Casimir bounds for a Heisenberg magnet in a field on the infinite square lattice of linked tetrahedra

Site i has spin sᵢ and spin vector Sᵢ (ħ = 1), for which its name also stands. Letters name the sites of a cell, subscripts give the cell's coordinates, and H is the sum of h over all translations. Enclose the ground-state energy per cell, e₀, for
  (a) h = 3a₀₀·b₀₀ + 3b₀₀·c₀₀ + 3c₀₀·d₀₀ + 3a₀₀·d₀₀ + 5a₀₀·c₀₀ + 5b₀₀·d₀₀ + 3a₁₀·c₀₀ + 3b₀₁·d₀₀ − 8(a₀₀ᶻ + b₀₀ᶻ + c₀₀ᶻ + d₀₀ᶻ), with all spins 1/2
  (b) h = 2a₀₀·b₀₀ + 2b₀₀·c₀₀ + 2c₀₀·d₀₀ + 2a₀₀·d₀₀ + 3a₀₀·c₀₀ + 3b₀₀·d₀₀ + a₁₀·c₀₀ + b₀₁·d₀₀ − 6(a₀₀ᶻ + b₀₀ᶻ + c₀₀ᶻ + d₀₀ᶻ), with all spins 1

(a) Giving each term its own lowest eigenvalue, e₀ ≥ −37. Larger blocks can do better, and the addition of angular momenta solves some of them. Translates of a term count as the same term.

If the spins of two groups of sites add up to p ≥ q, the scalar product of their spin vectors is at least −q(p + 1). Two groups of sites whose spins add up to p and q have, at total spin S, a scalar product of at least [S(S+1) − p(p+1) − q(q+1)]/2. When a block's field μ equals one of its allowed values of S, S(S+1)/2 − μS is least there. Allowing single bonds to take shares of the field, write h as the sum of the left sides in
  3a₁₀·c₀₀ ≥ −3·(1/2)·(3/2) = −9/4
  3[a₀₀·b₀₀ − (a₀₀ + b₀₀)ᶻ] ≥ 3[(2 − 2·(3/4))/2 − 1] = −9/4
  2a₀₀·c₀₀ ≥ −2·(1/2)·(3/2) = −3/2
  3[a₀₀·c₀₀ − (a₀₀ + c₀₀)ᶻ] ≥ −9/4
  a₀₀·d₀₀ ≥ −(1/2)·(3/2) = −3/4
  2[a₀₀·d₀₀ − (a₀₀ + d₀₀)ᶻ] ≥ 2[(2 − 2·(3/4))/2 − 1] = −3/2
  3[b₀₁·d₀₀ − (d₀₀ + b₀₁)ᶻ] ≥ −9/4
  b₀₀·c₀₀ ≥ −3/4
  2[b₀₀·c₀₀ − (b₀₀ + c₀₀)ᶻ] ≥ −3/2
  5b₀₀·d₀₀ ≥ −5·(1/2)·(3/2) = −15/4
  3[c₀₀·d₀₀ − (c₀₀ + d₀₀)ᶻ] ≥ −9/4
The shared terms add up: −3 − 3 − 2 = −8 for a₀₀ᶻ, b₀₀ᶻ; 2 + 3 = 5 for a₀₀·c₀₀; −3 − 2 − 3 = −8 for c₀₀ᶻ; 1 + 2 = 3 for a₀₀·d₀₀, b₀₀·c₀₀; −2 − 3 − 3 = −8 for d₀₀ᶻ. So e₀ ≥ −21.

Allowing stars (a site with some of its neighbours), write h as the sum of the left sides in
  (3/2)[a₁₀·c₀₀ − (c₀₀ + a₁₀)ᶻ] ≥ (3/2)[(2 − 2·(3/4))/2 − 1] = −9/8
  (3/2)[a₀₀·b₀₀ − (a₀₀ + b₀₀)ᶻ] ≥ −9/8
  (7/2)[a₀₀·c₀₀ − (a₀₀ + c₀₀)ᶻ] ≥ (7/2)[(2 − 2·(3/4))/2 − 1] = −21/8
  (3/2)[a₀₀·d₀₀ − (a₀₀ + d₀₀)ᶻ] ≥ −9/8
  (3/2)[b₀₁·d₀₀ − (d₀₀ + b₀₁)ᶻ] ≥ −9/8
  (3/2)[b₀₀·c₀₀ − (b₀₀ + c₀₀)ᶻ] ≥ −9/8
  (7/2)[b₀₀·d₀₀ − (b₀₀ + d₀₀)ᶻ] ≥ −21/8
  (3/2)[c₀₀·d₀₀ − (c₀₀ + d₀₀)ᶻ] ≥ −9/8
  (3/4)a₁₀·(c₀₀ + b₁₀ + c₁₀ + d₁₀) ≥ −(3/4)·(1/2)·3 = −9/8
  (3/4)b₀₁·(d₀₀ + a₀₁ + c₀₁ + d₀₁) ≥ −9/8
  (3/4)c₀₀·(a₀₀ + b₀₀ + d₀₀ + a₁₀) ≥ −9/8
  (3/4)d₀₀·(a₀₀ + b₀₀ + c₀₀ + b₀₁) ≥ −9/8
Here 3/2 + 3/4 + 3/4 = 3 for a₁₀·c₀₀, a₀₀·b₀₀, a₀₀·d₀₀, b₀₁·d₀₀, b₀₀·c₀₀, c₀₀·d₀₀; −3/2 − 3/2 − 7/2 − 3/2 = −8 for a₀₀ᶻ, d₀₀ᶻ; −3/2 − 7/2 − 3/2 − 3/2 = −8 for c₀₀ᶻ; −3/2 − 3/2 − 3/2 − 7/2 = −8 for b₀₀ᶻ; 7/2 + 3/4 + 3/4 = 5 for a₀₀·c₀₀, b₀₀·d₀₀. So e₀ ≥ −33/2 = −16.5.

Over all pairs of a group with total spin S, Σ Sᵢ·Sⱼ = [S(S+1) − Σ sᵢ(sᵢ+1)]/2. Allowing fully connected groups, write h as the sum of the left sides in
  3[a₁₀·c₀₀ − (c₀₀ + a₁₀)ᶻ] ≥ −9/4
  2[a₀₀·c₀₀ − (a₀₀ + c₀₀)ᶻ] ≥ −3/2
  3[b₀₁·d₀₀ − (d₀₀ + b₀₁)ᶻ] ≥ −9/4
  2[b₀₀·d₀₀ − (b₀₀ + d₀₀)ᶻ] ≥ −3/2
  3[a₀₀·b₀₀ + a₀₀·c₀₀ + a₀₀·d₀₀ + b₀₀·c₀₀ + b₀₀·d₀₀ + c₀₀·d₀₀ − (a₀₀ + b₀₀ + c₀₀ + d₀₀)ᶻ] ≥ 3[(2 − 4·(3/4))/2 − 1] = −9/2
Here −3 − 2 − 3 = −8 for a₀₀ᶻ, c₀₀ᶻ, b₀₀ᶻ, d₀₀ᶻ; 2 + 3 = 5 for a₀₀·c₀₀, b₀₀·d₀₀. So e₀ ≥ −12. Allowing bipartite blocks (two groups with every bond between them) gains nothing.

For an upper bound, take the state, repeated under the translations (x, y) with x + y even, with
  the singlets a₁₁·c₁₁ = b₁₀·d₁₀ = −3/4
  a₁₀ᶻ = b₀₀ᶻ = c₁₀ᶻ = d₀₀ᶻ = 1/2
A bond between separate factors of the state gives ⟨Sᵢᶻ⟩⟨Sⱼᶻ⟩. Two cells give e₀ ≤ [5·(−3/4) + 5·(1/2)·(1/2) + 5·(1/2)·(1/2) + 5·(−3/4) − 8·2]/2 = −21/2 = −10.5.

Hence −12 ≤ e₀ ≤ −10.5, a gap of 14% of the trial energy's depth below the spectrum's mean (at 0).

(b) Term by term, e₀ ≥ −56.

Allowing single bonds to take shares of the field, write h as the sum of the left sides in
  a₁₀·c₀₀ − (c₀₀ + a₁₀)ᶻ ≥ (2 − 2·2)/2 − 1 = −2
  2[a₀₀·b₀₀ − (a₀₀ + b₀₀)ᶻ] ≥ 2[(2 − 2·2)/2 − 1] = −4
  2a₀₀·c₀₀ ≥ −2·1·2 = −4
  a₀₀·c₀₀ − (a₀₀ + c₀₀)ᶻ ≥ −2
  2[a₀₀·d₀₀ − (a₀₀ + d₀₀)ᶻ] ≥ −4
  b₀₁·d₀₀ ≥ −1·2 = −2
  2[b₀₀·c₀₀ − (b₀₀ + c₀₀)ᶻ] ≥ −4
  b₀₀·d₀₀ ≥ −2
  2[b₀₀·d₀₀ − (b₀₀ + d₀₀)ᶻ] ≥ −4
  2[c₀₀·d₀₀ − (c₀₀ + d₀₀)ᶻ] ≥ −4
Here −1 − 2 − 1 − 2 = −6 for a₀₀ᶻ; −1 − 1 − 2 − 2 = −6 for c₀₀ᶻ; −2 − 2 − 2 = −6 for b₀₀ᶻ, d₀₀ᶻ; 2 + 1 = 3 for a₀₀·c₀₀; 1 + 2 = 3 for b₀₀·d₀₀. So e₀ ≥ −32.

Allowing stars, write h as the sum of the left sides in
  (1/2)[a₁₀·c₀₀ − (c₀₀ + a₁₀)ᶻ] ≥ (1/2)[(2 − 2·2)/2 − 1] = −1
  (3/2)[a₀₀·b₀₀ − (a₀₀ + b₀₀)ᶻ] ≥ (3/2)[(2 − 2·2)/2 − 1] = −3
  (5/2)[a₀₀·c₀₀ − (a₀₀ + c₀₀)ᶻ] ≥ (5/2)[(2 − 2·2)/2 − 1] = −5
  (3/2)[a₀₀·d₀₀ − (a₀₀ + d₀₀)ᶻ] ≥ −3
  (1/2)[b₀₁·d₀₀ − (d₀₀ + b₀₁)ᶻ] ≥ −1
  (3/2)[b₀₀·c₀₀ − (b₀₀ + c₀₀)ᶻ] ≥ −3
  (5/2)[b₀₀·d₀₀ − (b₀₀ + d₀₀)ᶻ] ≥ −5
  (3/2)[c₀₀·d₀₀ − (c₀₀ + d₀₀)ᶻ] ≥ −3
  (1/4)a₁₀·(c₀₀ + b₁₀ + c₁₀ + d₁₀) ≥ −(1/4)·1·5 = −5/4
  (1/4)b₀₁·(d₀₀ + a₀₁ + c₀₁ + d₀₁) ≥ −5/4
  (1/4)c₀₀·(a₀₀ + b₀₀ + d₀₀ + a₁₀) ≥ −5/4
  (1/4)d₀₀·(a₀₀ + b₀₀ + c₀₀ + b₀₁) ≥ −5/4
Here 1/2 + 1/4 + 1/4 = 1 for a₁₀·c₀₀, b₀₁·d₀₀; −1/2 − 3/2 − 5/2 − 3/2 = −6 for a₀₀ᶻ; −1/2 − 5/2 − 3/2 − 3/2 = −6 for c₀₀ᶻ; 3/2 + 1/4 + 1/4 = 2 for a₀₀·b₀₀, a₀₀·d₀₀, b₀₀·c₀₀, c₀₀·d₀₀; −3/2 − 1/2 − 3/2 − 5/2 = −6 for b₀₀ᶻ; 5/2 + 1/4 + 1/4 = 3 for a₀₀·c₀₀, b₀₀·d₀₀; −3/2 − 1/2 − 5/2 − 3/2 = −6 for d₀₀ᶻ. So e₀ ≥ −29.

Allowing fully connected groups, write h as the sum of the left sides in
  a₁₀·c₀₀ − (c₀₀ + a₁₀)ᶻ ≥ −2
  a₀₀·c₀₀ − (a₀₀ + c₀₀)ᶻ ≥ −2
  b₀₁·d₀₀ − (d₀₀ + b₀₁)ᶻ ≥ −2
  b₀₀·d₀₀ − (b₀₀ + d₀₀)ᶻ ≥ −2
  2[a₀₀·b₀₀ + a₀₀·c₀₀ + a₀₀·d₀₀ + b₀₀·c₀₀ + b₀₀·d₀₀ + c₀₀·d₀₀ − 2(a₀₀ + b₀₀ + c₀₀ + d₀₀)ᶻ] ≥ 2[(6 − 4·2)/2 − 4] = −10
Here −1 − 1 − 2·2 = −6 for a₀₀ᶻ, c₀₀ᶻ, b₀₀ᶻ, d₀₀ᶻ; 1 + 2 = 3 for a₀₀·c₀₀, b₀₀·d₀₀. So e₀ ≥ −18. Allowing bipartite blocks gains nothing.

For an upper bound, take the state, repeated in every cell, with
  a₀₀ and c₀₀ coupled to spin 1 up, with scalar product −1 and ⟨a₀₀ᶻ⟩ = ⟨c₀₀ᶻ⟩ = 1/2
  d₀₀ and b₀₀ coupled to spin 1 up, with scalar product −1 and ⟨b₀₀ᶻ⟩ = ⟨d₀₀ᶻ⟩ = 1/2
The moments follow from a rule: if spins p and q are coupled to total spin S with Sᶻ = S, the first has the mean z component [S(S+1) + p(p+1) − q(q+1)]/(2S + 2). This gives ⟨h⟩ = 2·(1/2)·(1/2) + 2·(1/2)·(1/2) + 2·(1/2)·(1/2) + 2·(1/2)·(1/2) + 3·(−1) + 3·(−1) + (1/2)·(1/2) + (1/2)·(1/2) − 6·2 = −31/2 = −15.5.

Hence −18 ≤ e₀ ≤ −15.5, a gap of 16% of the trial energy's depth below the spectrum's mean (at 0).